Two spin-½ fermions in a double well, in one dimension

Two spin-½ fermions (ħ = m = 1) move in the continuum on the whole line, in the potential v(x) = −3/cosh²((x + 1)/0.75) − 4/cosh²((x − 1)/0.75). They have the Gaussian repulsion w(r) = exp(−r²). E is the lowest singlet, and E′ the lowest triplet.

Bounds, including those on v and orbital energies, are rounded outwards (lower ones down, upper ones up). Tabulated gaps come from the printed numbers.

Cutting the line at ±6 with Neumann conditions can only lower E, and v ≥ −0.001 outside. With one or two particles out there, their repulsion dropped and the rest bounded as below, the energy is at least −2.672 − 0.001 = −2.673 or −2 × 0.001 = −0.002. So a lower bound for |x| < 6 holds on the whole line, up to −2.673.

Inside the cuts, orbitals 1 to 4 have energies of at least −2.672, −1.853, −0.513, −0.002. Dropping w gives E ≥ −2 × 2.672 = −5.344.

A preliminary trial state gives E ≤ −4.78. Bazley's inequality w ≥ P[P(w + c)⁻¹P]⁻¹P − c holds for any projection P and shift c > 0. If P keeps the orbital products with energy under the cutoff −4.78 + c, all others stay at or above −4.78, and a finite matrix gives the bound. For the orbitals (1,1) alone, ⟨w⟩ ≈ 0.648 would become 1/1.543 − 0.2 ≈ 0.448 at c = 0.2. The cutoff −4.58 keeps one singlet and gives −4.895. The best trial state's main configurations in the first eight orbitals have these uncertified weights.
orbitals | energy | in that matrix's lowest state | in the best trial state (hard-wall orbitals)
(1,1) | −2 × 2.672 = −5.344 | 1.0000 | 0.8774
(1,2) | −2.672 − 1.853 = −4.525 | left out | 0.1073
(2,2) | −2 × 1.853 = −3.706 | left out | 0.0096
(1,3) | −2.672 − 0.513 = −3.185 | left out | 0.0030
(2,3) | −1.853 − 0.513 = −2.366 | left out | 0.0007
(3,3) | −2 × 0.513 = −1.026 | left out | 0.0006
(1,4) | −2.672 − 0.002 = −2.674 | left out | 0.0005
all others | – | under 0.0005 | 0.0009

Rayleigh–Ritz with walls at ±6 gives upper bounds, and gaps are relative to w's effect, 0.562.
c | cutoff | Neumann states | lower | upper | gap | time
0.2 | −4.58 | 1 | −4.90 | −4.69 | 37% | 20 ms
2 | −2.78 | 4 | −4.789 | −4.773 | 2.8% | 20 ms
3 | −1.78 | 10 | −4.7848 | −4.7774 | 1.3% | 20 ms
5 | 0.22 | 28 | −4.7829 | −4.7813 | 0.28% | 30 ms
10 | 5.22 | 91 | −4.782516 | −4.782424 | 0.016% | 30 ms
30 | 25.22 | 333 | −4.7825015 | −4.7824998 | 0.00030% | 0.098 s
So −4.7825015 ≤ E ≤ −4.7824998. Even without w, the enclosures of the orbital energies would leave a gap of 1.1×10⁻⁶. Removing one particle leaves one particle in [−2.67117, −2.67116], costing 2.1113298 to 2.1113415.

The same method encloses the other state.
state | bound without w (inside the cuts) | main orbitals and weight | lower | upper | minus E
lowest triplet | −4.525 | (1,2), over 99% | −4.4252828 | −4.4252810 | [0.3572170, 0.3572205]

Other repulsions give:
w | E | E′ − E
0.1 exp(−r²) | [−5.27818, −5.27816] | [0.76503, 0.76506]
0.25 exp(−r²) | [−5.18448, −5.18447] | [0.68709, 0.68712]
0.5 exp(−r²) | [−5.03650, −5.03648] | [0.56432, 0.56435]
1.5 exp(−r²) | [−4.59973, −4.59972] | [0.21716, 0.21718]